Raising a lower bound a few operators at a time: 5 electrons in 6 orbitals of the radical [BeH][GeH][BeH] with its Ge–H5 bond stretched to 2.20 Å

The radical Be₂GeH₃ (SMILES [BeH][GeH][BeH], with its heavy atoms numbered from the left), with its Ge–H5 bond stretched from 1.60 to 2.20 Å. Bond lengths in Å: Be1–Ge 2.11. We keep 5 electrons in 6 localized ROHF/def2-SVP orbitals of the doublet, and freeze the other 38. Filled in the mean field: 1 = σ(Be1–Ge), 2 = σ(Ge–H5). Half filled: 3 = p(Ge). Empty: 4 = σ*(Ge–H5), 5 = p(Be1), 6 = σ*(Be1–Ge).

Let a_p and b_p remove an up and a down electron from orbital p, and E_pq = a_p†a_q + b_p†b_q. Then H = Σ h_pq E_pq + ½ Σ (pq|rs) (E_pq E_rs − δ_qr E_ps) is defined by these rounded integrals, with h_pq = h_qp and (pq|rs) = (qp|rs) = (rs|pq). Any others are set to zero. That can drop small repulsion integrals, apart from their mean field, which we add to h. With that and the rounding, this H is only a model of the active space. Energies are in millihartree.
h11 = −1768, h22 = −1525, h33 = −1347, h44 = −1303, h55 = −1032, h66 = −1057, h12 = −85, h14 = −77, h16 = 105, h24 = −57, h26 = 14, h35 = 37, h46 = −26
(11|11) = 463, (11|22) = 250, (11|33) = 309, (11|44) = 298, (11|55) = 298, (11|66) = 415, (22|22) = 423, (22|33) = 239, (22|44) = 365, (22|55) = 194, (22|66) = 237, (33|33) = 313, (33|44) = 276, (33|55) = 223, (33|66) = 284, (44|44) = 374, (44|55) = 203, (44|66) = 274, (55|55) = 350, (55|66) = 323, (66|66) = 411
(12|12) = 14, (13|13) = 39, (14|14) = 28, (15|15) = 16, (16|16) = 75, (23|23) = 8, (24|24) = 104, (26|26) = 6, (34|34) = 14, (35|35) = 29, (36|36) = 13, (46|46) = 12, (56|56) = 33
(11|14) = 9, (11|16) = −27, (11|24) = 56, (22|12) = 22, (22|14) = 30, (22|16) = −20, (22|24) = −79, (22|26) = −14, (22|35) = −15, (33|14) = 7, (33|16) = −42, (33|24) = 46, (33|35) = −35, (44|12) = 11, (44|14) = 17, (44|16) = −46, (44|24) = −22, (44|26) = −11, (44|35) = −29, (55|12) = 8, (55|14) = 9, (55|16) = 45, (55|24) = 19, (55|35) = 39, (66|12) = 6, (66|14) = 9, (66|16) = 6, (66|24) = 45, (66|35) = 12
(12|14) = 18, (12|46) = −9, (13|15) = 6, (13|36) = −10, (13|56) = 23, (14|26) = −7, (14|46) = −15, (15|36) = 9, (15|56) = 19, (16|24) = −21, (16|35) = 32, (23|34) = 9, (24|35) = −12, (24|46) = −7, (26|46) = 6

E₀ is the lowest energy of this finite-basis H for N↑ = 3 up and N↓ = 2 down electrons. Write u_p = a_p†a_p and d_p = b_p†b_p for the occupations. ⟨H⟩ is linear in the moments, the expectation values of normal-ordered products, which make up the reduced density matrices (RDMs). As H is real, we can take the state to be real, so that a product and its adjoint have the same moment. Minimizing ⟨H⟩ over all values of the moments that meet a chosen set of necessary conditions is a semidefinite program, and gives a lower bound (the variational 2-RDM method, or bootstrap).

The N-representability conditions that we impose are:
- Sum rules: ⟨(N↑ − 3)X⟩ = ⟨(N↓ − 2)X⟩ = 0, where X is 1, a_p†a_q or b_p†b_q.
- Box bounds: a product of occupations has a moment between 0 and 1, and any other moment is within ±0.5.
- ⟨A†A⟩ ≥ 0 for each single operator A that is a product of one or two creators or annihilators.
- The square O†O has ⟨O†O⟩ ≥ 0 for every real combination O of the operators in a chosen basis, so that their moment matrix ⟨A†B⟩ is positive semidefinite. It has a block for each way of changing N↑ and N↓: a†a (with b†b and 1), a†b, b†a, aa, ba, bb, a†a†, a†b†, b†b†, a, b, a† and b†. Complete blocks give the P (pair), Q (hole pair) and G (particle–hole) conditions.

This H is small enough to diagonalize, so we do that first. To make a trial state, we take the main kets of the exact lowest state, and optimize and round their amplitudes. This trial state, which we don't normalize, gives an upper bound. In its kets, pq creates the singlet pair a_p†b_q† + a_q†b_p†, pp creates a_p†b_p†, and a lone p creates a_p†.
ψ = 200|11 22 3⟩ − 34|11 44 3⟩ − 11|11 23 4⟩ − 11|22 66 3⟩ − 5|22 44 3⟩ − 4|12 44 3⟩ − 4|16 22 5⟩ + 3|11 22 5⟩ + 3|11 24 5⟩ − 3|12 46 3⟩ − 3|22 36 1⟩ − 3|22 55 3⟩ − 2|11 44 5⟩ − 2|22 34 1⟩ + 2|22 56 1⟩ + 2|44 66 3⟩ − |11 46 3⟩ + |16 24 3⟩ − |16 44 3⟩ + |16 44 5⟩ + |22 33 5⟩ + |23 66 4⟩
Its energy is U ≈ −5052.939, and its correlation energy, counted from its first ket, is 27. The orbitals hold 1.99, 1.94, 1.00, 0.07, 0.00 and 0.01 electrons, each rounded separately. By the gap we mean U minus the lower bound, and by a gain or loss a rise or fall of the lower bound. We also solve with complete blocks beforehand, and use that bound and E₀ to judge our progress and decide when to stop.

We start with the operators that come nearest to annihilating ψ, those whose ⟨A†A⟩ in ψ is under 0.2 times its average over all states with this number and spin:
Block a†a: all but the constant, u1, u2, u3, a4†a1, a4†a2, a4†a3, a5†a1, a5†a2, a5†a3, a6†a1, a6†a2, a6†a3, d1, d2, b3†b1, b3†b2, b4†b1, b4†b2, b5†b1, b5†b2, b6†b1 and b6†b2
Block a†b: all but a4†b1, a4†b2, a5†b1, a5†b2, a6†b1 and a6†b2
Block b†a: all but b3†a1, b3†a2, b3†a3, b4†a1, b4†a2, b4†a3, b5†a1, b5†a2, b5†a3, b6†a1, b6†a2 and b6†a3
Block aa: all but a2a1, a3a1 and a3a2
Block ba: all but b1a1, b2a1, b1a2, b2a2, b1a3, b2a3 and b1a4
Block bb: all but b2b1 and b4b1
Block a†a†: all but a4†a5†, a4†a6† and a5†a6†
Block a†b†: all but a4†b3†, a4†b4†, a4†b5†, a4†b6†, a5†b3†, a5†b4†, a5†b5†, a5†b6†, a6†b3†, a6†b4†, a6†b5† and a6†b6†
Block b†b†: all but b3†b4†, b3†b5†, b3†b6†, b4†b5†, b4†b6† and b5†b6†
Block a: a4, a5, a6
Block b: all but b1 and b2
Block a†: a1†, a2†, a3†
Block b†: b1†, b2†
The bound is then −5474.

At each step we look for single operators or small groups that would rule out the current minimizer, and shortlist them, mainly by cheap estimates that use ψ. We try each candidate by solving again, and keep the one that raises the bound most per operator. Those that we show or work through are picked afterwards: the winner, and a sample that favours large gains and violations. Choices are made before rounding, and ties or very near ties are broken arbitrarily. Gains, losses and computed bounds follow from the rounded gaps, so a very small gain or loss shows as zero. Moments, matrix entries, weights and other diagnostics are each rounded from unrounded values, so they can disagree in the last digits, or show as zero when small. Numbers are computed in floating point unless they are called proved. Proved bounds are rounded outwards, and the windows between them come from the printed numbers, as do percentages. By the minimizer we mean the optimal moments, taken near their analytic centre if they aren't unique.

The dual solution is a certificate: it writes ⟨H⟩ as the bound plus nonnegative terms, such as weighted squares. A term's slack is its value in ψ, so the slacks add up to the gap and show where the bound, or ψ, falls short. In a tight certificate, an operator's square can therefore have a large weight only if the operator nearly annihilates ψ. A certificate's split into squares isn't unique, so squares that we quote in different places can come from different splits.

Step 1. The gap is 421. We try 26 candidates, and show 15.
(a) The minimizer has ⟨u1b1†b4⟩ = 0.5 (0.01 in ψ; coefficient 18 in ⟨H⟩, counting every term with this moment), ⟨u1b1†b6⟩ = 0.5 (0.02 in ψ; coefficient −54 in ⟨H⟩), ⟨u1d1⟩ = 1, ⟨u1d4⟩ = 0, ⟨u1d6⟩ = 0 and ⟨u1b4†b6⟩ = 0. For O = b4a1 + b6a1 − 0.7 b1a1,
⟨O†O⟩ = ⟨u1d4⟩ + ⟨u1d6⟩ + 0.49⟨u1d1⟩ + 2⟨u1b4†b6⟩ − 1.4⟨u1b1†b4⟩ − 1.4⟨u1b1†b6⟩ = 0.00 + 0.00 + 0.49 + 0.00 − 0.70 − 0.70 = −0.91, against 0.48 in ψ.
Adding b1a1 would constrain ⟨a1†b1†b6a6⟩, ⟨a1†b1†b4a4⟩, ⟨a1†b1†b5a5⟩, ⟨a1†b1†b3a5⟩ and 2 more, whose box-bound terms have slack 67 + 27 + 16 + 6 + 2 = 118. It gains 128.
(b) The minimizer has ⟨u1a2†a4⟩ = 0.5 (0.05 in ψ; coefficient 76 in ⟨H⟩), ⟨u1⟩ = 1, ⟨u1u2⟩ = 1 and ⟨u1u4⟩ = 0. For O = a2†a1 + 0.4 a4†a1,
⟨O†O⟩ = [⟨u1⟩ − ⟨u1u2⟩] + 0.16[⟨u1⟩ − ⟨u1u4⟩] − 0.8⟨u1a2†a4⟩ = 0.00 + 0.16 − 0.40 = −0.24, against 0.14 in ψ.
Adding a4†a1 would constrain ⟨a1†b1†b4a4⟩, ⟨a1†a2†a6a4⟩, ⟨a1†b2†b6a4⟩, ⟨a1†a6⟩ and ⟨u1a2†a4⟩, whose box-bound terms have slack 27 + 14 + 7 + 1 + 1 = 50. It gains 58.
(c) The minimizer has ⟨b1†b2†b6b4⟩ = −0.5 (0.00 in ψ; coefficient 28 in ⟨H⟩), ⟨a3†b1†b6a5⟩ = −0.5 (−0.03 in ψ; coefficient 64 in ⟨H⟩), ⟨u5⟩ = 0, ⟨d1⟩ = 1, ⟨d4⟩ = 0, ⟨u3u5⟩ = 0, ⟨d1d6⟩ = 0, ⟨d2d4⟩ = 0 and ⟨a3†b4†b2a5⟩ = 0. For O = a3†a5 − b2†b4 + 0.7 b6†b1,
⟨O†O⟩ = [⟨u5⟩ − ⟨u3u5⟩] + [⟨d4⟩ − ⟨d2d4⟩] + 0.49[⟨d1⟩ − ⟨d1d6⟩] − 2⟨a3†b4†b2a5⟩ + 1.4⟨a3†b1†b6a5⟩ + 1.4⟨b1†b2†b6b4⟩ = 0.00 + 0.00 + 0.49 + 0.00 − 0.70 − 0.70 = −0.91, against 0.48 in ψ.
Adding b6†b1 would constrain ⟨a1†b1†b6a6⟩, ⟨a3†b1†b6a5⟩, ⟨a2†b1†b6a4⟩, ⟨b1†b2†b6b4⟩ and ⟨b1†b6⟩, whose box-bound terms have slack 67 + 30 + 20 + 14 + 1 = 132. It gains 131.
Gains from other candidates: u1 → 22; u2 → 22; u3 → 22; a4†a2 → 114; a5†a1 → 51; a6†a1 → 127; a6†a2 → 37; b4†b2 → 113; a4†b2 → 105; a5†b1 → 58; a6†b1 → 103; a4†b4† → 116.
We keep b6†b1, which moves an electron from σ(Be1–Ge) to σ*(Be1–Ge).

In tables, O combines the new operators, and perhaps some already in the basis, so that its square has a negative average at the minimizer.

Step 2. The gap is 290.2. We try 30 candidates, and show 7.
The off-diagonal moments that lower the minimizer's energy most, relative to ψ, are ⟨a1†a6⟩ = −0.50 (0.00 in ψ; coefficient 210 in ⟨H⟩), ⟨a1†a4⟩ = 0.50 (0.00 in ψ; coefficient −154 in ⟨H⟩) and ⟨d2a2†a4⟩ = 0.50 (0.05 in ψ; coefficient −158 in ⟨H⟩).
The minimizer has ⟨d2a2†a4⟩ = 0.50 (0.05 in ψ; coefficient −158 in ⟨H⟩), ⟨a2†b2†b4a4⟩ = −0.5 (−0.16 in ψ; coefficient 208 in ⟨H⟩), ⟨u2d2⟩ = 0.98, ⟨u4d2⟩ = 0.00, ⟨u4d4⟩ = 0.00 and ⟨u4b2†b4⟩ = 0.00. For O = b2a4 − b4a4 − 0.7 b2a2,
⟨O†O⟩ = ⟨u4d2⟩ + ⟨u4d4⟩ + 0.49⟨u2d2⟩ − 2⟨u4b2†b4⟩ − 1.4⟨d2a2†a4⟩ + 1.4⟨a2†b2†b4a4⟩ = 0.00 + 0.00 + 0.48 + 0.00 − 0.70 − 0.70 = −0.92, against 0.22 in ψ.
Adding b2a2 would constrain ⟨a2†b2†b4a4⟩ and ⟨a2†b2†b6a6⟩, whose box-bound terms have slack 70 + 6 = 76. It gains 86.6.
Other candidates:
add | O | ⟨O†O⟩ | in ψ | gain
a4†a1 | a2†a6 − b2†b6 + 0.7 a4†a1 | −0.92 | 0.44 | 54.5
a4†a2 | u4 − b2†b4 − 0.7 a4†a2 | −0.90 | 0.25 | 92.0
a5†a1 | a3†a6 − b1†b5 − 0.7 a5†a1 | −0.93 | 0.44 | 48.2
a4†b2 | a1†b6 + a4†b4 + 0.7 a4†b2 | −0.91 | 0.46 | 92.0
b1a1 | b3a5 + b5a5 + 0.7 b1a1 | −0.92 | 0.46 | 55.6
a4†b4† | a1†b1† + a2†b2† + 0.7 a4†b4† | −0.92 | 0.25 | 107.0
We keep a4†b4†, which puts a pair into σ*(Ge–H5). To see why a2†b2† and a4†b4† go together, note that a2†b2†|11 44 3⟩ = a4†b4†|11 22 3⟩. These kets have amplitudes −34 and 200 in ψ, so they cancel in a2†b2† + 0.17 a4†b4†. Its square averages to 0.00015 in ψ, against 0.028 for a2†b2† alone. The new certificate has a4†b4† in the square of a2†b2† + 0.29 a4†b4† + 0.27 a1†b1† + 0.06 a3†b3† + …, with weight 359, and its cross terms with a4†b4† supply all of the coefficient 208 of ⟨a2†b2†b4a4⟩ in ⟨H⟩.

Step 3. The gap is 183.2. We try 30 candidates, and show 11.
Slack in each block or other part of the certificate, leaving out any that rounds to zero: box bounds 154, a†a 18, a†b 2, b†a 1, aa 1, ba 2, a†b† 5.
(a) The minimizer has ⟨a1†b1†b5a5⟩ = −0.5 (−0.01 in ψ; coefficient 32 in ⟨H⟩), ⟨a1†a3†a6a5⟩ = 0.5 (0.02 in ψ; coefficient −46 in ⟨H⟩), ⟨u1⟩ = 0.98, ⟨u6⟩ = 0.02, ⟨d5⟩ = 0.00, ⟨u1u5⟩ = 0.03, ⟨u3u6⟩ = 0.02, ⟨d1d5⟩ = 0.00 and ⟨a3†b5†b1a6⟩ = 0. For O = a3†a6 − b1†b5 − 0.8 a5†a1,
⟨O†O⟩ = [⟨u6⟩ − ⟨u3u6⟩] + [⟨d5⟩ − ⟨d1d5⟩] + 0.64[⟨u1⟩ − ⟨u1u5⟩] − 2⟨a3†b5†b1a6⟩ − 1.6⟨a1†a3†a6a5⟩ + 1.6⟨a1†b1†b5a5⟩ = 0.00 + 0.00 + 0.61 + 0.00 − 0.80 − 0.80 = −0.99, against 0.58 in ψ.
Adding a5†a1 would constrain ⟨a1†a3†a6a5⟩, ⟨a1†b1†b5a5⟩ and ⟨a1†b1†b3a5⟩, whose box-bound terms have slack 22 + 16 + 6 = 44. It gains 45.5.
(b) The minimizer has ⟨a1†a6⟩ = −0.50 (0.00 in ψ; coefficient 210 in ⟨H⟩), ⟨u5⟩ = 0.03, ⟨u1u6⟩ = 0.00, ⟨u3u5⟩ = 0.00 and ⟨u6a3†a5⟩ = 0.00. For O = a3†a5 + u6 + 0.7 a6†a1,
⟨O†O⟩ = [⟨u5⟩ − ⟨u3u5⟩] + ⟨u6⟩ + 0.49[⟨u1⟩ − ⟨u1u6⟩] + 2⟨u6a3†a5⟩ − 1.4⟨a1†a3†a6a5⟩ + 1.4⟨a1†a6⟩ = 0.03 + 0.02 + 0.48 + 0.00 − 0.70 − 0.70 = −0.87, against 0.47 in ψ.
Adding a6†a1 would constrain ⟨a1†a3†a6a5⟩, ⟨a1†b2†b4a6⟩ and ⟨a1†a2†a6a4⟩, whose box-bound terms have slack 22 + 20 + 14 = 56. It gains 59.9.
(c) The minimizer has ⟨a1†b2†b4a6⟩ = 0.5 (0.02 in ψ; coefficient −42 in ⟨H⟩), ⟨d2⟩ = 0.91, ⟨d4⟩ = 0.03, ⟨u1d2⟩ = 0.89 and ⟨u6d4⟩ = 0.01. For O = a1†b2† − 0.4 a6†b4†,
⟨O†O⟩ = [1 − ⟨u1⟩ − ⟨d2⟩ + ⟨u1d2⟩] + 0.16[1 − ⟨u6⟩ − ⟨d4⟩ + ⟨u6d4⟩] − 0.8⟨a1†b2†b4a6⟩ = 0.00 + 0.15 − 0.40 = −0.25, against 0.14 in ψ.
Adding a6†b4† would constrain ⟨a1†b2†b4a6⟩ and ⟨a2†b1†b4a6⟩, whose box-bound terms have slack 20 + 7 = 27. It gains 29.2.
Gains from other candidates: u1, a4†a2 and b4†b2 → 75.0; a4†a1 → 25.1; a6†a2 → 29.6; a6†a3 → 42.2; a5†b1 → 22.7; a6†b1 → 31.6; b1a1 → 31.4; b2a1 → 28.9.
We keep a6†a1, which moves an electron from σ(Be1–Ge) to σ*(Be1–Ge).

Step 4. The gap is 123.3. We try 25 candidates, and show 9.
Slack by part: box bounds 92, a†a 22, a†b 1, b†a 1, ba 1, a†b† 6.
(a) The minimizer has ⟨a1†b1†b5a5⟩ = −0.5 (−0.01 in ψ; coefficient 32 in ⟨H⟩), ⟨u1d1⟩ = 0.97 and ⟨u5d5⟩ = 0.00. For O = b5a5 + 0.4 b1a1,
⟨O†O⟩ = ⟨u5d5⟩ + 0.16⟨u1d1⟩ + 0.8⟨a1†b1†b5a5⟩ = 0.00 + 0.16 − 0.40 = −0.24, against 0.15 in ψ.
Adding b1a1 would constrain ⟨a1†b1†b5a5⟩ and ⟨a1†b1†b3a5⟩, whose box-bound terms have slack 16 + 6 = 22. It gains 22.1.
(b) The minimizer has ⟨a3†a5⟩ = −0.49 (0.02 in ψ; coefficient 74 in ⟨H⟩), ⟨a3†b2†b4a5⟩ = 0.5 (0.01 in ψ; coefficient −24 in ⟨H⟩), ⟨u3⟩ = 0.95, ⟨u5⟩ = 0.05, ⟨d4⟩ = 0.05, ⟨u3u5⟩ = 0.00, ⟨d2d4⟩ = 0 and ⟨u5b2†b4⟩ = −0.01. For O = u5 − b2†b4 + 0.8 a5†a3,
⟨O†O⟩ = ⟨u5⟩ + [⟨d4⟩ − ⟨d2d4⟩] + 0.64[⟨u3⟩ − ⟨u3u5⟩] − 2⟨u5b2†b4⟩ + 1.6⟨a3†a5⟩ − 1.6⟨a3†b2†b4a5⟩ = 0.05 + 0.05 + 0.61 + 0.02 − 0.78 − 0.80 = −0.85, against 0.67 in ψ.
Adding a5†a3 would constrain ⟨a3†b2†b4a5⟩ and ⟨a2†a3†a5a4⟩, whose box-bound terms have slack 12 + 12 = 24. It gains 29.5.
(c) The minimizer has ⟨a2†b2†b6a6⟩ = −0.5 (0.00 in ψ; coefficient 12 in ⟨H⟩), ⟨u6⟩ = 0.01, ⟨d2⟩ = 0.90, ⟨u2u6⟩ = 0.01 and ⟨d2d6⟩ = 0.00. For O = a2†a6 + 0.4 b6†b2,
⟨O†O⟩ = [⟨u6⟩ − ⟨u2u6⟩] + 0.16[⟨d2⟩ − ⟨d2d6⟩] + 0.8⟨a2†b2†b6a6⟩ = 0.00 + 0.14 − 0.40 = −0.26, against 0.15 in ψ.
Adding b6†b2 would constrain ⟨a1†b2†b6a4⟩ and ⟨a2†b2†b6a6⟩, whose box-bound terms have slack 7 + 6 = 13. It gains 12.6.
Gains from other candidates: a4†a2 → 25.1; a5†b1 → 23.8; a6†b1 → 22.0; b1a2 → 8.9; b1a3 → 21.5; a4†b6† → 9.0.
We keep a5†a3, which moves an electron from p(Ge) to p(Be1).

Step 5. The gap is 93.8. We try 29 candidates, and show 7.
(a) The minimizer has ⟨a1†b1†b5a5⟩ = −0.5 (−0.01 in ψ; coefficient 32 in ⟨H⟩), ⟨u1d1⟩ = 0.97 and ⟨u5d5⟩ = 0.00. For O = b5a5 + 0.4 b1a1,
⟨O†O⟩ = ⟨u5d5⟩ + 0.16⟨u1d1⟩ + 0.8⟨a1†b1†b5a5⟩ = 0.00 + 0.16 − 0.40 = −0.24, against 0.15 in ψ.
Adding b1a1 would constrain ⟨a1†b1†b5a5⟩ and ⟨a1†b1†b3a5⟩, whose box-bound terms have slack 16 + 6 = 22. It gains 22.1.
(b) The minimizer has ⟨a3†b1†b5a6⟩ = −0.5 (−0.01 in ψ; coefficient 18 in ⟨H⟩) and ⟨a3†b1†b3a6⟩ = 0.5 (0.01 in ψ; coefficient −20 in ⟨H⟩). For A = a3†b3, B = a3†b5 and C = a6†b1,
⟨A†A⟩ = ⟨d3⟩ − ⟨u3d3⟩ = 0.02
⟨A†B⟩ = ⟨b3†b5⟩ − ⟨u3b3†b5⟩ = 0.00, ⟨B†B⟩ = ⟨d5⟩ − ⟨u3d5⟩ = 0.00
⟨A†C⟩ = −⟨a3†b1†b3a6⟩ = −0.5, ⟨B†C⟩ = −⟨a3†b1†b5a6⟩ = 0.5, ⟨C†C⟩ = ⟨d1⟩ − ⟨u6d1⟩ = 0.97
So O = A − B + 0.7C has ⟨O†O⟩ = −0.90, against 0.46 in ψ.
Adding a6†b1 would constrain ⟨a3†b1†b3a6⟩, ⟨a3†b1†b5a6⟩ and ⟨a2†b1†b4a6⟩, whose box-bound terms have slack 10 + 9 + 7 = 26. It gains 22.5.
Gains from other candidates: b3†b1 → 14.4; b5†b1 → 21.6; b6†b2 → 12.6; a4†b2 → 16.9; a5†b3† and a5†b5† → 19.9.
We keep a6†b1, which moves an electron from σ(Be1–Ge) to σ*(Be1–Ge) and flips its spin.

Step 6. The gap is 71.3. We try 29 candidates, and show 9.
Slack by part: box bounds 42, a†a 17, a†b 4, b†a 1, ba 1, a†b† 6.
Off the diagonal, the energy is lowered most by ⟨u2b2†b4⟩ = 0.16 (0.00 in ψ; coefficient −158 in ⟨H⟩), ⟨a2†b2†b4a4⟩ = −0.26 (−0.16 in ψ; coefficient 208 in ⟨H⟩), ⟨b2†b4⟩ = 0.15 (−0.01 in ψ; coefficient −114 in ⟨H⟩) and ⟨a1†b1†b5a5⟩ = −0.5 (−0.01 in ψ; coefficient 32 in ⟨H⟩).
add | O | ⟨O†O⟩ | in ψ | gain
b6†b2 | a2†a6 + 0.5 b6†b2 | −0.28 | 0.24 | 12.7
a4†b2 | a1†b6 − a3†b3 + 0.8 a4†b2 | −1.0 | 0.52 | 19.1
a5†b1 | a1†b5 − 0.4 a5†b1 | −0.25 | 0.15 | 20.0
a6†b2 | a2†b6 − 0.5 a6†b2 | −0.28 | 0.24 | 8.7
b3†a1 | b1†a5 − 0.4 b3†a1 | −0.23 | 0.16 | 4.4
b3†a3, b6†a1 | b2†a4 − 0.4 b3†a3 + 0.4 b6†a1 | −0.41 | 0.30 | 13.4
b1a1 | b5a5 + 0.4 b1a1 | −0.25 | 0.15 | 21.9
b2b1, b4b1 | b6b1 − 0.5 b4b1 + 0.1 b2b1 | −0.0091 | 0.017 | 0.5
a5†b5† | a1†b1† + 0.4 a5†b5† | −0.24 | 0.15 | 14.0
We keep b1a1, which takes a pair from σ(Be1–Ge).

Step 7. The gap is 49.4. We try 27 candidates, and show 9.
Slack by part: box bounds 20.8, a†a 16.2, a†b 3.6, b†a 0.8, aa 0.2, ba 1.6, bb 0.2, a†a† 0.1, a†b† 5.9.
Terms with most slack, taking at most one from each block: the square of b2†b4 + 0.95 a2†a4 − 0.9 b1†b6 − 0.7 a1†a6 + … with weight 64 has 12; 18(0.5 + ⟨a3†b2†b3a4⟩) has 8.
(a) The minimizer has ⟨a1†b2†b6a4⟩ = 0.5 (0.01 in ψ; coefficient −14 in ⟨H⟩), ⟨u1⟩ = 0.99, ⟨u4⟩ = 0.09, ⟨d2⟩ = 0.89, ⟨d6⟩ = 0.01, ⟨u1d2⟩ = 0.89 and ⟨u4d6⟩ = 0.00. For O = a1†b2† − 0.4 a4†b6†,
⟨O†O⟩ = [1 − ⟨u1⟩ − ⟨d2⟩ + ⟨u1d2⟩] + 0.16[1 − ⟨u4⟩ − ⟨d6⟩ + ⟨u4d6⟩] − 0.8⟨a1†b2†b6a4⟩ = 0.01 + 0.14 − 0.40 = −0.25, against 0.14 in ψ.
Adding a4†b6† would constrain ⟨a1†b2†b6a4⟩, whose box-bound term has slack 6.8. It gains 8.3.
(b) The minimizer has ⟨a3†b2†b3a4⟩ = −0.5 (−0.05 in ψ; coefficient 18 in ⟨H⟩), ⟨d3⟩ = 0.07, ⟨u1d6⟩ = 0.00, ⟨u3d3⟩ = 0.05, ⟨u4d2⟩ = 0.01 and ⟨a1†b3†b6a3⟩ = 0.01. For O = a1†b6 − a3†b3 + 0.8 a4†b2,
⟨O†O⟩ = [⟨d6⟩ − ⟨u1d6⟩] + [⟨d3⟩ − ⟨u3d3⟩] + 0.64[⟨d2⟩ − ⟨u4d2⟩] + 2⟨a1†b3†b6a3⟩ − 1.6⟨a1†b2†b6a4⟩ + 1.6⟨a3†b2†b3a4⟩ = 0.01 + 0.02 + 0.56 + 0.02 − 0.80 − 0.80 = −0.99, against 0.52 in ψ.
Adding a4†b2 would constrain ⟨a3†b2†b3a4⟩ and ⟨a1†b2†b6a4⟩, whose box-bound terms have slack 8.0 + 6.8 = 14.8. It gains 19.5.
(c) The minimizer has ⟨a2†b1†b6a4⟩ = 0.22 (0.02 in ψ; coefficient −42 in ⟨H⟩), ⟨u2d1⟩ = 0.90 and ⟨u4d6⟩ = 0.004. For O = b6a4 − 0.2 b1a2,
⟨O†O⟩ = ⟨u4d6⟩ + 0.04⟨u2d1⟩ − 0.4⟨a2†b1†b6a4⟩ = 0.004 + 0.036 − 0.088 = −0.048, against 0.032 in ψ.
Adding b1a2 gains 3.0.
Gains from other candidates: b3†b2 → 7.3; b6†b2 → 12.6; a5†b1 → 0.5; b3†a3, b4†a2 and b6†a1 → 17.3; b2a2 → 12.2; a6†b4† → 2.9.
We keep a4†b2, which moves an electron from σ(Ge–H5) to σ*(Ge–H5) and flips its spin. Note that a2†b4|11 44 3⟩ = −a4†b2|11 22 3⟩. These kets have amplitudes −34 and 200 in ψ, so they cancel in a2†b4 − 0.17 a4†b2. Its square averages to 0.00073 in ψ, against 0.029 for a2†b4 alone. The new certificate has a4†b2 in the square of a2†b4 − 0.48 a2†b2 − 0.33 a4†b2 + 0.22 a4†b4 + …, with weight 130, and its cross terms with a4†b2 supply 85 of the coefficient 208 of ⟨a2†b2†b4a4⟩ in ⟨H⟩.

Step 8. The gap is 29.85. We try 24 candidates.
Terms with most slack: the square of b1†b6 − 0.93 b2†b4 − 0.91 a2†a4 + 0.75 a1†a6 + … with weight 67 has 12; 12(0.5 + ⟨a2†b2†b6a6⟩) has 6.
Off the diagonal, the energy is lowered most by ⟨a2†b2†b4a4⟩ = −0.22 (−0.16 in ψ; coefficient 208 in ⟨H⟩), ⟨a2†b1†b6a4⟩ = 0.22 (0.02 in ψ; coefficient −42 in ⟨H⟩) and ⟨a1†b2†b4a6⟩ = 0.22 (0.02 in ψ; coefficient −42 in ⟨H⟩).
As a check, we then solve for each operator not yet in block a†a, with these gains: the constant → 0.37; u1 → 0.33; u2 → 0.55; u3 → 0.31; a4†a1 → 0.28; a4†a2 → 12.04; a4†a3 → 0.08; a5†a1 → 0.06; a5†a2 → 0.02; a6†a2 → 5.50; a6†a3 → 0.20; d1 → 0.35; d2 → 0.42; b3†b1 → 0.41; b3†b2 → 0.10; b4†b1 → 0.55; b4†b2 → 9.83; b5†b1 → 0.03; b5†b2 → 0.00; b6†b2 → 5.60.
And for each not yet in block b†a: b3†a1 → 0.00; b3†a2 → 0.00; b3†a3 → 0.21; b4†a1 → 2.31; b4†a2 → 0.05; b4†a3 → 0.14; b5†a1 → 0.00; b5†a2 → 0.00; b5†a3 → 0.00; b6†a1 → 0.09; b6†a2 → 7.78; b6†a3 → 0.01.
And for each not yet in block a†b†: a4†b3† → 0.00; a4†b5† → 0.00; a4†b6† → 1.58; a5†b3† → 0.18; a5†b4† → 0.00; a5†b5† → 0.07; a5†b6† → 0.01; a6†b3† → 0.03; a6†b4† → 1.92; a6†b5† → 0.00; a6†b6† → 6.55.
The best of these is also the best of our candidates. We keep a4†a2, which moves an electron from σ(Ge–H5) to σ*(Ge–H5). Note that b2†b4|11 44 3⟩ = a4†a2|11 22 3⟩. These kets have amplitudes −34 and 200 in ψ, so they cancel in b2†b4 + 0.17 a4†a2. Its square averages to 0.0012 in ψ, against 0.029 for b2†b4 alone. The new certificate has a4†a2 in the square of b2†b4 − 0.44 b1†b6 − 0.26 a1†a6 + 0.22 a4†a2 + …, with weight 177, and its cross terms with a4†a2 supply 78 of the coefficient 208 of ⟨a2†b2†b4a4⟩ in ⟨H⟩.

Step 9. The gap is 17.81. We try 26 candidates, and show 11.
Slack by part: box bounds 6.0, a†a 5.9, a†b 2.7, b†a 0.3, aa 0.2, ba 1.1, bb 0.3, a†a† 0.1, a†b† 1.2.
(a) The minimizer has ⟨a2†b2†b6a6⟩ = −0.5 (0.00 in ψ; coefficient 12 in ⟨H⟩), ⟨u2d2⟩ = 0.93 and ⟨u6d6⟩ = 0.01. For O = b6a6 + 0.4 b2a2,
⟨O†O⟩ = ⟨u6d6⟩ + 0.16⟨u2d2⟩ + 0.8⟨a2†b2†b6a6⟩ = 0.01 + 0.15 − 0.40 = −0.24, against 0.16 in ψ.
Adding b2a2 gains 8.38.
(b) The minimizer has ⟨u2⟩ = 0.95, ⟨u6⟩ = 0.01, ⟨d2⟩ = 0.94 and ⟨d6⟩ = 0.01. For O = a2†b2† + 0.4 a6†b6†,
⟨O†O⟩ = [1 − ⟨u2⟩ − ⟨d2⟩ + ⟨u2d2⟩] + 0.16[1 − ⟨u6⟩ − ⟨d6⟩ + ⟨u6d6⟩] + 0.8⟨a2†b2†b6a6⟩ = 0.04 + 0.16 − 0.40 = −0.20, against 0.19 in ψ.
Adding a6†b6† gains 6.65.
(c) The minimizer has ⟨u2d6⟩ = 0.01 and ⟨u6d2⟩ = 0.01. For O = b2†a6 − 0.4 b6†a2,
⟨O†O⟩ = [⟨u6⟩ − ⟨u6d2⟩] + 0.16[⟨u2⟩ − ⟨u2d6⟩] + 0.8⟨a2†b2†b6a6⟩ = 0.00 + 0.15 − 0.40 = −0.25, against 0.15 in ψ.
Adding b6†a2 gains 5.14.
Gains from other candidates: a6†a2 → 5.68; d2 → 0.52; b6†b2 → 5.73; a4†b1 → 0.57; a5†b2 → 0.16; b4†a3 → 0.32; a5†b3† → 0.31; a5†b4† → 0.14.
We keep b2a2, which takes a pair from σ(Ge–H5). Note that b4a4|11 44 3⟩ = b2a2|11 22 3⟩. These kets have amplitudes −34 and 200 in ψ, so they cancel in b4a4 + 0.17 b2a2. Its square averages to 0.0015 in ψ, against 0.029 for b4a4 alone. The new certificate has b2a2 in the square of b4a4 − 0.79 b2a4 − 0.42 b4a2 + 0.29 b6a6 + 0.23 b2a2 + …, with weight 90, and its cross terms with b2a2 supply all of the coefficient 12 of ⟨a2†b2†b6a6⟩ in ⟨H⟩.

If a square averages to −v at the minimizer, forcing it up to zero should raise the bound by about kv²/2, where k is its stiffness. A new operator often gains more than that, since it allows other squares too. One extra solve gives the stiffness of every square: 1/k = gᵀ(∇²Φ)⁻¹g, where g is the gradient of that average with respect to the independent moments, and Φ = −μ Σ log det is the interior-point solver's barrier, summed over the blocks and scalar inequalities, at the central path's point with μ = gap/200. These estimates can be a poor guide, so we leave them out at steps where box bounds account for much of the gap, and out of a step's table, or its set of worked examples, if that has an estimate far above the gap.

Step 10. The gap is 9.43. We try 28 candidates, and show 7.
(a) The minimizer has ⟨a1†b2†b4a6⟩ = 0.10 (0.02 in ψ; coefficient −42 in ⟨H⟩). For A = a1†a6, B = a2†a4, C = b4†b2 and D = b6†b1,
⟨A†A⟩ = ⟨u6⟩ − ⟨u1u6⟩ = 0.007
⟨A†B⟩ = −⟨a1†a4†a6a2⟩ = −0.002, ⟨B†B⟩ = ⟨u4⟩ − ⟨u2u4⟩ = 0.042
⟨A†C⟩ = ⟨a1†b2†b4a6⟩ = 0.097, ⟨B†C⟩ = ⟨a2†b2†b4a4⟩ = −0.169, ⟨C†C⟩ = ⟨d2⟩ − ⟨d2d4⟩ = 0.94
⟨A†D⟩ = ⟨a1†b1†b6a6⟩ = −0.074, ⟨B†D⟩ = ⟨a2†b1†b6a4⟩ = 0.03, ⟨C†D⟩ = −⟨b1†b4†b6b2⟩ = −0.01, ⟨D†D⟩ = ⟨d1⟩ − ⟨d1d6⟩ = 0.98
So O = A − 0.6B − 0.2C + 0.1D has ⟨O†O⟩ = −0.025, against 0.0094 in ψ.
Adding b4†b2 would give the enlarged matrix the lowest eigenvalue −0.029, whose eigenvector's square has stiffness 3700, which suggests a gain of 1.6. It gains 2.99.
(b) The minimizer has ⟨a1†b2†b4a6⟩ = 0.10 (0.02 in ψ; coefficient −42 in ⟨H⟩) and ⟨u1d2⟩ = 0.941 (0.964 in ψ). For A = a1†b2†, B = a2†b1† and C = a6†b4†,
⟨A†A⟩ = 1 − ⟨u1⟩ − ⟨d2⟩ + ⟨u1d2⟩ = 0.0062
⟨A†B⟩ = ⟨a1†b2†b1a2⟩ = 0.0038, ⟨B†B⟩ = 1 − ⟨u2⟩ − ⟨d1⟩ + ⟨u2d1⟩ = 0.010
⟨A†C⟩ = ⟨a1†b2†b4a6⟩ = 0.097, ⟨B†C⟩ = ⟨a2†b1†b4a6⟩ = 0.086, ⟨C†C⟩ = 1 − ⟨u6⟩ − ⟨d4⟩ + ⟨u6d4⟩ = 0.95
So O = A + 0.6B − 0.2C has ⟨O†O⟩ = −0.0071, against 0.030 in ψ.
Adding a6†b4† would give eigenvalue −0.013 and stiffness 3200, so we expect 0.27. It gains 0.56.
Gains from other candidates: a6†b2 → 0.58; b4†a1 → 0.42; b4†a2 → 0.19; b2a1 and b1a2 → 1.06; a6†b6† → 0.77.
We keep b4†b2, which moves an electron from σ(Ge–H5) to σ*(Ge–H5). Note that a2†a4|11 44 3⟩ = b4†b2|11 22 3⟩. These kets have amplitudes −34 and 200 in ψ, so they cancel in a2†a4 + 0.17 b4†b2. Its square averages to 0.0042 in ψ, against 0.032 for a2†a4 alone.

Step 11. The gap is 6.44. We try 30 candidates.
Terms with most slack: the square of b1†b6 + 0.75 a1†a6 + 0.32 a3†a5 − 0.2 b2†b4 + … with weight 231 has 0.9; the square of a3†b3 − 0.79 a3†b5 − 0.77 a1†b6 + 0.74 a2†b4 + … with weight 48 has 0.8; the square of b5a5 + 0.78 b6a6 + 0.72 b4a4 + 0.37 b3a5 + … with weight 106 has 0.7.
Off the diagonal, the energy is lowered most by ⟨a1†b1†b6a6⟩ = −0.073 (−0.055 in ψ; coefficient 150 in ⟨H⟩), ⟨b1†b4⟩ = 0.025 (0.011 in ψ; coefficient −154 in ⟨H⟩), ⟨a1†a4⟩ = 0.010 (0.000 in ψ; coefficient −154 in ⟨H⟩) and ⟨b1†b2⟩ = 0.013 (0.004 in ψ; coefficient −170 in ⟨H⟩).
As a check, we then solve for each operator not yet in block a†a, with these gains: the constant → 0.15; u1 → 0.15; u2 → 0.14; u3 → 0.16; a4†a1 → 0.28; a4†a3 → 0.06; a5†a1 → 0.12; a5†a2 → 0.05; a6†a2 → 0.14; a6†a3 → 0.24; d1 → 0.14; d2 → 0.16; b3†b1 → 0.32; b3†b2 → 0.04; b4†b1 → 0.48; b5†b1 → 0.07; b5†b2 → 0.00; b6†b2 → 0.05.
And for each not yet in block b†a: b3†a1 → 0.01; b3†a2 → 0.00; b3†a3 → 0.09; b4†a1 → 0.05; b4†a2 → 0.08; b4†a3 → 0.02; b5†a1 → 0.01; b5†a2 → 0.00; b5†a3 → 0.00; b6†a1 → 0.08; b6†a2 → 0.00; b6†a3 → 0.01.
And for each not yet in block a†b†: a4†b3† → 0.00; a4†b5† → 0.00; a4†b6† → 0.07; a5†b3† → 0.17; a5†b4† → 0.03; a5†b5† → 0.12; a5†b6† → 0.01; a6†b3† → 0.02; a6†b4† → 0.07; a6†b5† → 0.00; a6†b6† → 0.71.
The best of these is also the best of our candidates. We keep a6†b6†, which puts a pair into σ*(Be1–Ge).

Step 12. The gap is 5.73. We try 29 candidates, and show 11.
(a) The minimizer has ⟨d1a2†a4⟩ = 0.046 (0.053 in ψ; coefficient 112 in ⟨H⟩) and ⟨b1†b2⟩ = 0.013 (0.004 in ψ; coefficient −170 in ⟨H⟩). For A = a2†b1†, B = a4†b1†, C = a4†b2† and D = a6†b4†,
⟨A†A⟩ = 1 − ⟨u2⟩ − ⟨d1⟩ + ⟨u2d1⟩ = 0.0063
⟨A†B⟩ = −⟨a2†a4⟩ + ⟨d1a2†a4⟩ = −0.00400, ⟨B†B⟩ = 1 − ⟨u4⟩ − ⟨d1⟩ + ⟨u4d1⟩ = 0.0067
⟨A†C⟩ = ⟨a2†b1†b2a4⟩ = −0.0017, ⟨B†C⟩ = −⟨b1†b2⟩ + ⟨u4b1†b2⟩ = −0.0037, ⟨C†C⟩ = 1 − ⟨u4⟩ − ⟨d2⟩ + ⟨u4d2⟩ = 0.0090
⟨A†D⟩ = ⟨a2†b1†b4a6⟩ = 0.054, ⟨B†D⟩ = ⟨a4†b1†b4a6⟩ = 0.005, ⟨C†D⟩ = ⟨a4†b2†b4a6⟩ = 0.000, ⟨D†D⟩ = 1 − ⟨u6⟩ − ⟨d4⟩ + ⟨u6d4⟩ = 0.96
So O = A + 0.8B + 0.5C − 0.06D has ⟨O†O⟩ = −0.0017, against 0.0049 in ψ.
Adding a6†b4† would give eigenvalue −0.0030 and stiffness 9700, so we expect 0.04. It gains 0.11.
(b) The minimizer has ⟨a2†b1†b4a6⟩ = 0.05 (0.01 in ψ; coefficient −14 in ⟨H⟩) and ⟨u2u6⟩ = 0.0065 (0.0040 in ψ). For A = a2†a6, B = a1†a4 and C = b4†b1,
⟨A†A⟩ = ⟨u6⟩ − ⟨u2u6⟩ = 0.0008
⟨A†B⟩ = −⟨a1†a6†a4a2⟩ = −0.0006, ⟨B†B⟩ = ⟨u4⟩ − ⟨u1u4⟩ = 0.003
⟨A†C⟩ = ⟨a2†b1†b4a6⟩ = 0.054, ⟨B†C⟩ = ⟨a1†b1†b4a4⟩ = −0.042, ⟨C†C⟩ = ⟨d1⟩ − ⟨d1d4⟩ = 0.96
So O = A − 0.5B − 0.1C has ⟨O†O⟩ = −0.0033, against 0.0056 in ψ.
Adding b4†b1 would give eigenvalue −0.0060 and stiffness 9900, so we expect 0.18. It gains 0.44.
Gains from other candidates: d1 and d2 → 0.74; a4†b1 → 0.24; a5†b1 → 0.33; b3†a3 and b4†a2 → 0.54; b4†a2 → 0.11; b6†a1 → 0.03; b2a1 and b1a2 → 0.51; b1a3 → 0.35; a5†b3† → 0.19.
We keep b4†b1, which moves an electron from σ(Be1–Ge) to σ*(Ge–H5).

Step 13. The gap is 5.29. We try 29 candidates, and show 6.
Slack by part: a†a 2.3, a†b 0.9, b†a 0.1, aa 0.1, ba 1.2, bb 0.2, a†b† 0.5.
add | lowest eigenvector of the enlarged matrix | eigenvalue −v | eigenvector's square in ψ | k | kv²/2 | gain
a6†a2 | 0.6 b1†b4 − 0.4 a1†a2 + 0.3 b1†b6 − 0.03 a6†a2 + … | −0.00064 | 0.0026 | 33000 | 0.01 | 0.04
a6†a3 | 0.8 b1†b3 − 0.4 b1†b5 + 0.2 b2†b3 − 0.08 a6†a3 + … | −0.0056 | 0.0035 | 160 | <0.01 | 0.18
d1, d2 | 0.5 a3†a5 + 0.4 a2†a4 − 0.4 d2 + 0.3 d1 + … | −0.0085 | 0.0014 | 5200 | 0.19 | 0.72
b3†b1 | 0.8 a3†a6 − 0.5 a1†a5 + 0.09 a3†a2 − 0.08 b3†b1 + … | −0.0056 | 0.0046 | 1200 | 0.02 | 0.29
b1a3 | 0.6 b3a6 − 0.6 b6a5 − 0.4 b5a6 − 0.1 b1a3 + … | −0.0061 | 0.0040 | 1900 | 0.04 | 0.30
a4†b6† | 0.6 a2†b2† + 0.5 a1†b1† + 0.4 a1†b6† + 0.03 a4†b6† + … | −0.00053 | 0.00088 | 75000 | 0.01 | 0.06
We keep d1 and d2.

Step 14. The gap is 4.57. We try 29 candidates, and show 8.
Terms with most slack: the square of b1†b6 + 0.79 a1†a6 + 0.29 a3†a5 − 0.28 a2†a4 + … with weight 238 has 0.6; the square of a3†b3 − 0.87 a3†b5 − 0.68 a1†b6 − 0.38 a1†b1 + … with weight 64 has 0.5.
Off the diagonal, the energy is lowered most by ⟨b1†b6⟩ = 0.008 (0.016 in ψ; coefficient 210 in ⟨H⟩), ⟨a3†b1†b6a5⟩ = −0.051 (−0.030 in ψ; coefficient 64 in ⟨H⟩), ⟨a1†b1†b6a6⟩ = −0.063 (−0.055 in ψ; coefficient 150 in ⟨H⟩) and ⟨a3†b1†b3a6⟩ = 0.07 (0.01 in ψ; coefficient −20 in ⟨H⟩).
add | eigenvector | −v | in ψ | k | kv²/2 | gain
u2 | 0.4 u2 − 0.4 d1 − 0.4 d6 + 0.3 b1†b4 + … | −0.0018 | 0.0011 | 57000 | 0.09 | 0.50
u3 | 0.6 u3 + 0.3 d3 − 0.3 d1 − 0.3 d2 + … | −0.0034 | 0.0012 | 12000 | 0.07 | 0.24
a6†a3 | 0.8 b1†b3 − 0.4 b1†b5 + 0.3 a1†a5 − 0.09 a6†a3 + … | −0.0072 | 0.0043 | 170 | <0.01 | 0.29
b3†b1 | 0.8 a3†a6 − 0.5 a1†a5 + 0.09 a3†a2 − 0.08 b3†b1 + … | −0.0061 | 0.0046 | 5100 | 0.09 | 0.36
a5†b2 | 0.8 a3†b2 + 0.5 a3†b4 + 0.1 a2†b3 + 0.05 a5†b2 + … | −0.0023 | 0.0020 | 4300 | 0.01 | 0.05
b6†a1 | 0.8 b1†a6 + 0.5 b4†a4 + 0.2 b2†a6 − 0.06 b6†a1 + … | −0.0024 | 0.0017 | 13000 | 0.04 | 0.07
a3a1 | 0.9 a6a5 + 0.3 a6a3 + 0.2 a5a1 − 0.04 a3a1 + … | −0.0011 | 0.00039 | 35000 | 0.02 | 0.06
b1a3 | 0.7 b3a6 − 0.5 b6a5 − 0.4 b5a6 − 0.1 b1a3 + … | −0.0066 | 0.0048 | 300 | 0.01 | 0.27
We keep u2, which counts the up electrons in σ(Ge–H5). The new certificate has u2 in the square of u2 − 0.97 d6 − 0.89 d5 − 0.88 d3 + …, with weight 113.

Step 15. The gap is 4.07. We try 30 candidates, and show 8.
add | eigenvector | −v | in ψ | k | kv²/2 | gain
u1 | 0.5 u1 − 0.4 d2 + 0.3 u6 + 0.3 b2†b4 + … | −0.0018 | 0.0010 | 29000 | 0.05 | 0.33
u3 | 0.6 u3 − 0.4 d1 + 0.3 d3 − 0.3 u6 + … | −0.0027 | 0.00093 | 16000 | 0.06 | 0.33
a4†a3 | 0.5 a4†a5 − 0.5 b2†b3 − 0.4 b1†b3 − 0.07 a4†a3 + … | −0.0022 | 0.0014 | 54 | <0.01 | 0.03
b3†a3, b4†a2 | 0.7 b1†a6 − 0.7 b2†a4 − 0.3 b3†a5 + 0.1 b4†a2 + … | −0.012 | 0.0048 | 360 | 0.03 | 0.36
a3a1 | 0.9 a6a5 + 0.3 a6a3 + 0.2 a5a1 − 0.04 a3a1 + … | −0.0012 | 0.00037 | 42000 | 0.03 | 0.07
a4†b6† | 0.8 a2†b2† + 0.4 a1†b1† − 0.2 a4†b2† + 0.03 a4†b6† + … | −0.00040 | 0.00071 | 85000 | 0.01 | 0.03
a5†b5† | 0.9 a1†b1† + 0.2 a3†b5† + 0.1 a2†b2† + 0.04 a5†b5† + … | −0.0015 | 0.0012 | 30000 | 0.03 | 0.19
a5†b6†, a6†b3†, a6†b5† | a3†b1† + 0.2 a3†b2† − 0.1 a5†b2† − 0.08 a5†b1† + … | −0.0038 | 0.0038 | 370 | <0.01 | 0.08
We keep u1, which counts the up electrons in σ(Be1–Ge).

Step 16. The gap is 3.74. We try 30 candidates.
Slack by part: a†a 2.03, a†b 0.71, b†a 0.07, aa 0.09, ba 0.60, bb 0.06, a†a† 0.01, a†b† 0.17.
As a check, we then solve for each operator not yet in block a†a, with these gains: the constant → 0.00; u3 → 0.00; a4†a1 → 0.13; a4†a3 → 0.02; a5†a1 → 0.13; a5†a2 → 0.00; a6†a2 → 0.01; a6†a3 → 0.19; b3†b1 → 0.20; b3†b2 → 0.01; b5†b1 → 0.09; b5†b2 → 0.00; b6†b2 → 0.08.
And for each not yet in block a†b: a4†b1 → 0.06; a5†b1 → 0.28; a5†b2 → 0.01; a6†b2 → 0.01.
And for each not yet in block b†a: b3†a1 → 0.00; b3†a2 → 0.00; b3†a3 → 0.11; b4†a1 → 0.00; b4†a2 → 0.06; b4†a3 → 0.00; b5†a1 → 0.00; b5†a2 → 0.00; b5†a3 → 0.01; b6†a1 → 0.06; b6†a2 → 0.00; b6†a3 → 0.00.
And for each not yet in block ba: b2a1 → 0.03; b1a2 → 0.04; b1a3 → 0.31; b2a3 → 0.04; b1a4 → 0.03.
And for each not yet in block a†b†: a4†b3† → 0.00; a4†b5† → 0.00; a4†b6† → 0.04; a5†b3† → 0.10; a5†b4† → 0.00; a5†b5† → 0.15; a5†b6† → 0.00; a6†b3† → 0.00; a6†b4† → 0.00; a6†b5† → 0.00.
The best of these is also the best of our candidates. We keep b1a3, which takes a pair from σ(Be1–Ge) and p(Ge). The new certificate has b1a3 in the square of b5a6 + 0.93 b6a5 − 0.51 b3a6 + 0.09 b1a3 + …, with weight 66, and its cross terms with b1a3 supply 11 of the coefficient 18 of ⟨a3†b1†b5a6⟩ in ⟨H⟩.

Steps 17 and 18, showing only what we keep:
step | gap | add | O | ⟨O†O⟩ | in ψ | gain
17 | 3.43 | a5†b1 | a3†b6 + 0.9 a1†b3 − 0.1 a5†b1 | −0.0050 | 0.0044 | 0.24
18 | 3.19 | b3†a3, b4†a2, b6†a1 | b1†a6 − 0.9 b2†a4 + 0.2 b4†a2 + 0.1 b3†a3 − 0.1 b6†a1 | −0.020 | 0.0046 | 0.42

With 21 operators added, the bound is −5055.704 and the gap is 2.765. We stop here to keep the program small.

To judge what completing one block would gain, we can add up kv²/2 over the negative eigenvectors that it would have at the last minimizer:
block | lowest eigenvalue | Σ kv²/2 | gain
a†a | −0.0030 | 0.059 | 0.413
a†b | −0.0029 | 0.042 | 0.114
b†a | −0.0021 | 0.041 | 0.157
aa | −0.00068 | 0.006 | 0.014
ba | −0.0026 | 0.004 | 0.269
bb | −0.00069 | 0.006 | 0.039
a†a† | −0.000050 | <0.001 | 0.003
a†b† | −0.0022 | 0.004 | 0.328
b†b† | 0.0013 | 0 | 0.000
Completing every block, which gives all of P, Q and G, would leave a gap of 1.941. Adding the T1 and T2 conditions as well, ⟨O†O + OO†⟩ ≥ 0 for every cubic O, would leave 0.289.

A cheaper search takes the candidate with the highest score per operator at each step, without trying the others. Let −v be the lowest eigenvalue that the candidate's block would have at the minimizer, and s the average in ψ of that eigenvector's square. From the same start, each score picks up to 14 operators, and stops sooner if it finds no candidate that fits. These are its picks, and the gap after each:
By the violation v: the constant → 399; a4†a2 → 291.2; b1a1 → 180.8; b4†b2 → 122.2; b1a3 → 77.0; a4†b2 → 61.3; a6†a2 → 49.6; a5†a3 → 26.24; a4†b4† → 15.96; b2a2 → 12.40; a6†a1 → 8.21; a6†b1 → 7.17; b6†b1 → 5.77; b2a3 → 5.64.
By the relative violation v/(v + s): a4†b2 → 316; b1a1 → 198.4; a4†b4† → 187.7; a4†a2 → 142.6; b4†b2 → 98.0; b1a3 → 51.4; b2a2 → 41.8; a6†b6† → 40.4; b3†b2 → 40.3; b2a3 → 40.1; b4†a2 → 33.9; a6†b1 → 32.9; b3†a3 → 32.7; b6†a1 → 32.4.
By their product v²/(v + s): b1a1 → 293.3; a4†b2 → 198.4; a5†a3 → 130.5; a6†a2 → 107.7; b4†b2 → 69.1; b1a3 → 49.9; a4†a2 → 26.31; a4†b4† → 16.41; b2a2 → 12.49; a6†a1 → 8.41; a6†b1 → 7.43; b2a3 → 7.29; b6†b1 → 5.81; a6†b6† → 5.17.
The search above left 4.57 after 14 operators.

The sum-of-squares certificate for the conditions that we chose, rounded to rational numbers and verified in exact arithmetic, proves E₀ ≥ −5055.704. These are some of its main squares:
weight | operator | slack
320 | b1†b6 + 0.62 a1†a6 − 0.27 d3 − 0.27 d4 + … | 0.25
196 | d3 − 0.78 u6 + 0.75 d6 + 0.72 d5 + … | 0.10
188 | a1†b1† + 0.31 a2†b2† + 0.15 a2†b4† + 0.12 a1†b4† + … | 0.13
145 | b4a4 − 0.24 b1a6 + 0.16 b6a6 + 0.16 b2a2 + … | 0.13
128 | b2†b4 + 0.81 a2†a4 − 0.36 d2 + 0.36 u1 + … | 0.22
80 | a2†b2† − 0.36 a2†b4† − 0.33 a4†b2† + 0.15 a4†b4† + … | 0.02
Since b1†b6 takes an electron from the nearly empty σ*(Be1–Ge), it nearly annihilates ψ, and its square averages to only 0.0046 there.

With the trial state, we have proved −5055.704 ≤ E₀ ≤ −5052.938, a window of 2.766, or 10% of ψ's correlation energy. Our earlier diagonalization gave E₀ ≈ −5053.215, so the lower bound is off by 2.489 and the upper by 0.277.